Nine impenetrable particles of unequal masses

Point particles of masses 3, 4, 3, 3, 6, 4, 4, 4 and 4 keep that order in a hard box of length 1. H = −Σ(1/mᵢ)∂ᵢ², and ψ vanishes at every contact, so this is a billiard in a 9-simplex. Bound its ground energy E, in units of π².

Bounds are rounded outwards (lower ones down, upper ones up). Percentages come from the printed bounds.

Equal masses m are free fermions with E = 285/m, and adding mass lowers E, so 95/2 ≤ E ≤ 95.

Let s₀, …, s₉ be the gaps. Their product φ is positive, and its local energy Hφ/φ, whose minimum is a lower bound (Barta), is 2/(3s₀s₁) + 1/(2s₁s₂) + 2/(3s₂s₃) + 2/(3s₃s₄) + 1/(3s₄s₅) + 1/(2s₅s₆) + 1/(2s₆s₇) + 1/(2s₇s₈) + 1/(2s₈s₉). Apply AM–GM with the weights (8, 5, 6, 6, 4, 6, 5, 5, 7)/52. The resulting monomial is least at s = (8, 13, 11, 12, 10, 10, 11, 10, 12, 7)/104, so π²E ≥ 8×52³/(7⁷·8⁸·10³⁰·11²²·12²⁴·13¹³·18¹²·20¹⁵·24¹⁸·28⁷)^(1/52), or E ≥ 47.04.

Dropping the kinetic energy of every (k + 1)-th particle turns it into a wall that may stand anywhere. A block between walls costs e/length², and by Hölder the blocks together cost at least (Σ∛e)³. Unequal blocks are triangles and tetrahedra, certified by finite elements. Their e and all cube roots are rounded down.

k | frozen particles | blocks' masses and e | cost
1 | 1, 3, 5, 7, 9 | (4) 1/4; (3) 1/3; (4) 1/4; (4) 1/4 | (0.629 + 0.693 + 0.629 + 0.629)³ ≥ 17.17
1 | 2, 4, 6, 8 | (3) 1/3; (3) 1/3; (6) 1/6; (4) 1/4; (4) 1/4 | (0.693 + 0.693 + 0.550 + 0.629 + 0.629)³ ≥ 32.58
2 | 1, 4, 7 | (4, 3) 1.450; (6, 4) 1.031; (4, 4) 5/4 | (1.131 + 1.010 + 1.077)³ ≥ 33.32
2 | 2, 5, 8 | (3) 1/3; (3, 3) 5/3; (4, 4) 5/4; (4) 1/4 | (0.693 + 1.185 + 1.077 + 0.629)³ ≥ 46.03
2 | 3, 6, 9 | (3, 4) 1.450; (3, 6) 1.214; (4, 4) 5/4 | (1.131 + 1.066 + 1.077)³ ≥ 35.09
3 | 1, 5, 9 | (4, 3, 3) 4.237; (4, 4, 4) 7/2 | (1.618 + 1.518)³ ≥ 30.84
3 | 2, 6 | (3) 1/3; (3, 3, 6) 3.752; (4, 4, 4) 7/2 | (0.693 + 1.553 + 1.518)³ ≥ 53.32
3 | 3, 7 | (3, 4) 1.450; (3, 6, 4) 3.506; (4, 4) 5/4 | (1.131 + 1.519 + 1.077)³ ≥ 51.77
3 | 4, 8 | (3, 4, 3) 4.304; (6, 4, 4) 3.062; (4) 1/4 | (1.626 + 1.452 + 0.629)³ ≥ 50.94

Each particle moves in k of its k + 1 rows, so E ≥ 17.17 + 32.58 ≥ 49.75, E ≥ (33.32 + 46.03 + 35.09)/2 ≥ 57.22 and E ≥ (30.84 + 53.32 + 51.77 + 50.94)/3 ≥ 62.29. From above, try Πsᵃ, with a power a for each gap.

gap | adjacent Σ1/m | a | Σ(1/m)/(2a − 1) | mean s
s₀ | 1/3 | 5/4 | 2/9 | 3.5/39.5 = 0.089
s₁ | 1/3 + 1/4 = 7/12 | 3/2 | 7/24 | 4/39.5 = 0.101
s₂ | 1/4 + 1/3 = 7/12 | 3/2 | 7/24 | 4/39.5 = 0.101
s₃ | 1/3 + 1/3 = 2/3 | 7/4 | 4/15 | 4.5/39.5 = 0.114
s₄ | 1/3 + 1/6 = 1/2 | 3/2 | 1/4 | 4/39.5 = 0.101
s₅ | 1/6 + 1/4 = 5/12 | 3/2 | 5/24 | 4/39.5 = 0.101
s₆ | 1/4 + 1/4 = 1/2 | 3/2 | 1/4 | 4/39.5 = 0.101
s₇ | 1/4 + 1/4 = 1/2 | 3/2 | 1/4 | 4/39.5 = 0.101
s₈ | 1/4 + 1/4 = 1/2 | 3/2 | 1/4 | 4/39.5 = 0.101
s₉ | 1/4 | 5/4 | 1/6 | 3.5/39.5 = 0.089

With Σ(2a + 1) = 39.5 and the fourth column's sum, Dirichlet's integral gives π²E ≤ 38.5×37.5×(881/360)/4. A polynomial factor improves on it:

degree | terms | E ≤ | excess over 62.29 | time
0 | 1 | 89.50 | 44% | 5 ms
1 | 10 | 88.88 | 43% | 5 ms
2 | 55 | 82.57 | 33% | 8 ms
3 | 220 | 81.08 | 30% | 60 ms

So 62.29 ≤ E ≤ 81.08, where the lower bound is that of k = 3. The last trial state has the mean gaps (0.088, 0.107, 0.108, 0.114, 0.102, 0.097, 0.102, 0.101, 0.101, 0.080).